Delsarte–Yudin and Cohn–Woo three-point bounds for 24 particles on the sphere S¹⁰ with the Gaussian core exp(−1.5r²)

N = 24 classical particles lie on the unit sphere in ℝ¹¹, and r is the chord between two. The energy E sums exp(−1.5r²) over all 276 pairs, and E₀ is its minimum.

Bounds are rounded outwards (lower ones down, upper ones up). The percentages that pairs and triples leave or close come from the printed bounds.

With t = x·y = 1 − r²/2, a pair has f(t) = exp(3t − 3). The zonal polynomials of S¹⁰ are P₁ = t, P₂ = (11t² − 1)/10, P₃ = (13t³ − 3t)/10, P₄ = (65t⁴ − 26t² + 1)/40, … By the addition theorem, each structure factor S_k = 1 + (1/12) Σ_pairs P_k(t) is a sum of squares. For h = Σ c_k P_k,
E = 288 c₀ − 12 h(1) + Σ_pairs (f − h) + 12 Σ_(k≥1) c_k S_k,
so E₀ ≥ 288 c₀ − 12 h(1) if h ≤ f and c₁, c₂, … ≥ 0.

Where should h touch f? The uniform moments are ⟨t^j⟩ = 0, 1/11, 0, 3/143, … If S₁ to S_m vanished, a particle's 23 partners would have Σ t^j = 24⟨t^j⟩ − 1 = −1, 13/11, −1, −71/143, … up to j = m. Rule m, the Gauss or Radau quadrature for these sums, puts w partners at each root t of a polynomial. As f's derivatives are nonnegative, its Hermite interpolant there is an h ≤ f. Each has c_k ≥ 0, and proves E₀ ≥ 12 Σ w f. The last column is the rule's own 1 + Σ w P_(m+1)(t), which no real configuration can make negative. All entries are calculated from the unrounded t and w.
m | polynomial | t (w) | f(t) | lower bound | S_(m+1)
1 | 23t + 1 | −1/23 (23) | 0.04370 | 12.06 | −1.3
2 | (t + 1)(121t − 1) | −1 (1.18), 0.008 (21.82) | 0.002479, 0.05104 | 13.398 | −0.23
3 | 66t² + 55t − 1 | −0.851 (1.62), 0.018 (21.38) | 0.003874, 0.05252 | 13.548 | 2.2
At m = 4, the rule has a root outside (−1, 1). Rule 3 has S₅ = 0.59, S₆ = 1.1, S₇ = 0.81, S₈ = 1.2, S₉ = 1.0, and nothing negative up to k = 16, so by duality those degrees add nothing.

For an explicit h of degree 3, round the nodes to −0.9, −0.9, 0, 0 (doubled where h is tangent). Calculated unrounded and shown to 5 decimals, f's divided differences are
order 0: 0.00335, 0.00335, 0.04979, 0.04979
order 1: 0.01004, 0.0516, 0.14936
order 2: 0.04618, 0.10862
order 3: 0.06938
h = 0.00335 + 0.01004(t + 0.9) + 0.04618(t + 0.9)² + 0.06938(t + 0.9)²t
= 0.04979 + 0.14936t + 0.17106t² + 0.06938t³
= 0.06534 + 0.16537 P₁ + 0.15551 P₂ + 0.05337 P₃.
Here f − h = (t + 0.9)²t² f⁽⁴⁾(ξ)/24 ≥ 0, h(1) = 0.43959 and E₀ ≥ 13.54.

Could real particles follow rule 3? Call its shells A, B. The polynomials ℓ_a = Σ ℓ_ak P_k that are 1 on shell a and 0 on the others are 0.0205 − 1.1508 P₁, 0.9795 + 1.1508 P₁. Sums of their products would be uniform averages, so a pair in shell c, at t, would carry 24 Σ ℓ_ak ℓ_bk P_k(t)/n_k − ℓ_a(1)δ_bc − ℓ_b(1)δ_ac triangles with the other sides a and b, where n_k = 1, 11 counts harmonics. The table uses the unrounded t and ℓ.
ab on c | Gram determinant | count
AA on A | −2.406 | −0.189
AB on A | −0.423 | 0.811
BB on A | 0.274 | 20.567
AA on B | −0.423 | 0.062
AB on B | 0.274 | 1.561
BB on B | 0.999 | 18.817
The count is negative for AA on A. The count is positive, although a negative determinant forbids the triangle, for AB on A and AA on B. About one particle, each of its B partners would see others at azimuthal cosines −0.852 (×1.561), 0.017 (×18.817), so (from the unrounded values) their structure factors on S⁹ would start 0, 0, 0.05, 2.18, 0.63, 1.04.

For three distinct particles x, y, z let u = x·y, v = x·z, p = y·z − uv and q = (1 − u²)(1 − v²). The zonal polynomials of the azimuths about x become Q₀ = 1, Q₁ = p, Q₂ = (10p² − q)/9, Q₃ = (4p³ − pq)/3, Q₄ = (56p⁴ − 24p²q + q²)/33, Q₅ = (224p⁵ − 140p³q + 15pq²)/99, … Averaged over triples, M_k[i, j] = 22⟨u^i v^j Q_k⟩ + ⟨u^(i+j) (1 − u²)^k⟩ is positive semidefinite, by the same addition theorem, and the Gram determinant requires q ≥ p². A semidefinite program adds this up to total degree D, and interval arithmetic verifies its bound.
D | moments | nearest shells t (w) with w > 0.06, uncertified | lower bound | seconds
6 | 22 | −1 (0.5), −0.77 (1.2), 0.02 (21.3) | 13.5830 | 0.2
8 | 40 | −1 (0.4), −0.87 (0.9), −0.17 (2.9), 0.03 (18.8) | 13.6408 | 0.3
10 | 66 | −1 (0.7), −0.8 (0.6), −0.4 (0.3), −0.01 (18.9), 0.17 (2.6) | 13.6544 | 0.3
12 | 101 | −1 (0.7), −0.8 (0.7), −0.18 (0.2), 0.0009 (20.7), 0.3 (0.8) | 13.65979 | 0.8
14 | 146 | −1 (0.6), −0.81 (0.7), 0 (20.9), 0.31 (0.7) | 13.65984 | 8.7
16 | 203 | −1 (0.6), −0.81 (0.7), 0 (20.9), 0.31 (0.7) | no gain | 17

The best of 1000 numerical descents has, numerically, the same distances around every particle. Its pairs lie at t = −1 (×12), −1/11 (×132), 1/11 (×132), where f = 0.002479, 0.03790, 0.06540. Its verified energy gives 13.65984 ≤ E₀ ≤ 13.66539. Random positions average 20.440, so the correlation energy (the amount that the upper bound saves) is 6.775. Pairs alone leave 1.7% of the correlation energy. Triples close 29.8% of that at D = 6, 79.1% at D = 8, 90.6% at D = 10, 95.2% at D = 12, 95.3% at D = 14 and 95.3% at D = 16, leaving 0.082%.

At D = 8 the gain over pairs (uncertified) falls to 65% without M₀, 35% without M₁ and 59% without M₂. It stays above 95% without any one of q ≥ p², M₃ and M₄. At D = 14, S₁ to S₅ are 0, 0.0053, 0, 2.4, 0.25 in the relaxed optimum (where 0 means under 10⁻⁴) and 0, 0, 0, 2.4, 0 in the trial. On the trial, the certificate's slack comes from pairs off the contacts (45%), penalized triangles (38%), M₀ (14%) and smaller terms (3%). No pair's slack can exceed the gap, so interval bounds on it show that a ground state has every r in [0.23, 0.4] or [0.96, 2].